The best order of 6 unequal ions in a linear harmonic trap

6 classical particles move on the x axis: 4 of kind A (charge q = 1, trap energy 2x²) and 2 of kind B (charge q = 4, trap energy 0.5x²). A pair at distance r adds qq′/r. Find the order in the ground state, and enclose its energy E₀.

Bounds, including the cost of other orders, are rounded outwards (lower ones down, upper ones up), and the closest rival's energy down and its slack up. Percentages come from the printed bounds.

Clusters first. Write each trap energy as kx²/2. The k total 18, so Lagrange's identity bounds the trap energy below by Σ_pairs kk′r²/36, and each pair can be minimized alone.
pair | number | energy | best r | minimum
AA | 6 | (4/9)r² + 1/r | 1.04 | 1.4422
AB | 8 | (1/9)r² + 4/r | 2.621 | 2.2894
BB | 1 | (1/36)r² + 16/r | 6.604 | 3.6342
So E₀ ≥ 30.60. The sum of a triple's three such pair energies has the minimum (certified as below) AAA 4.827 (×4), AAB 6.181 (×12), BAB 8.320 (×4). Each pair lies in 4 triples, and dividing the total by 4 gives E₀ ≥ 31.69. The 15 clusters of 4, divided by 6, give 32.46. The 6 clusters of 5, divided by 4, give 33.08.

In a fixed order each pair energy is convex in x′ − x, so it lies above its tangent at trial positions, a constant force qq′/r². The particles then decouple. With G the net force on one from the others, minimizing kx²/2 − Gx gives E ≥ E_trial − Σ (kx − G)²/(2k) for that whole order. Take BAAAAB at −2.8, −0.8, −0.3, 0.3, 0.8, 2.8. For each later particle, a row gives the distance, the pair energy and the force on that particle.
B₁ | 2, 2, 1 | 2.5, 1.6, 0.64 | 3.1, 1.29, 0.416 | 3.6, 1.111, 0.309 | 5.6, 2.857, 0.51
A₂ | 0.5, 2, 4 | 1.1, 0.909, 0.826 | 1.6, 0.625, 0.391 | 3.6, 1.111, 0.309
A₃ | 0.6, 1.667, 2.778 | 1.1, 0.909, 0.826 | 3.1, 1.29, 0.416
A₄ | 0.5, 2, 4 | 2.5, 1.6, 0.64
A₅ | 2, 2, 1
particle | G | kx | slack
B₁ | −2.875 | −2.8 | 0.00281
A₂ | −4.526 | −3.2 | 0.220
A₃ | 0.62 | −1.2 | 0.414
A₄ | −0.62 | 1.2 | 0.414
A₅ | 4.526 | 3.2 | 0.220
B₆ | 2.875 | 2.8 | 0.00281
The rows' pair energies sum to 8.858 + 4.645 + 3.866 + 3.6 + 2, and the trap adds 10.760. The minimum for BAAAAB is therefore in [32.45, 33.73].

trial for BAAAAB | lower | upper | gap/E₀
equal spacing 1.1 from −2.75, matched to the equilibrium | 15 | 42 | 80%
equilibrium rounded to 0.1 | 32.4 | 33.8 | 4.2%
equilibrium rounded to 0.01 | 33.61113 | 33.61140 | 0.00080%
equilibrium rounded to 0.001 | 33.611295 | 33.611344 | 0.00015%
Measured from the final upper bound, the cluster bounds leave 9.0%, 5.7%, 3.4% and 1.6%.

The closest rival, AAAABB, taken at −1.2, −0.6, −0.1, 0.5, 1.7, 4, has the unbalanced forces 0.226, −0.594, 0.976, −1.154, 0.52, −0.074, so it can't go below its energy less its slack, 40.692 − 0.474 = 40.218. Certifying all 9 orders (up to reflection) at their equilibria, in interval arithmetic, took 0.02 s.
rank | order | spacings | E, at least
1 | BAAAAB | 1.98, 0.58, 0.54, 0.58, 1.98 | 33.611337
2 | AAAABB | 0.58, 0.52, 0.55, 1.28, 2.27 | 40.64
3 | ABAAAB | 0.78, 0.99, 0.53, 0.57, 2.04 | 43.66
4 | AAABAB | 0.56, 0.51, 0.87, 0.82, 2.08 | 46.07
5 | AABAAB | 0.54, 0.78, 0.84, 0.56, 2.07 | 46.76
6 | ABAABA | 0.75, 1.01, 0.54, 1.01, 0.75 | 54.93
7 | AABABA | 0.52, 0.74, 0.87, 1.03, 0.72 | 59.08
8 | AAABBA | 0.54, 0.49, 0.81, 1.38, 0.69 | 59.77
9 | AABBAA | 0.51, 0.71, 1.28, 0.71, 0.51 | 64.26
The first equilibrium's energy is at most 33.611338. So 33.611337 ≤ E₀ ≤ 33.611338, and the ground state is BAAAAB. Any inequivalent order costs at least 7.0 more, about 21% of E₀.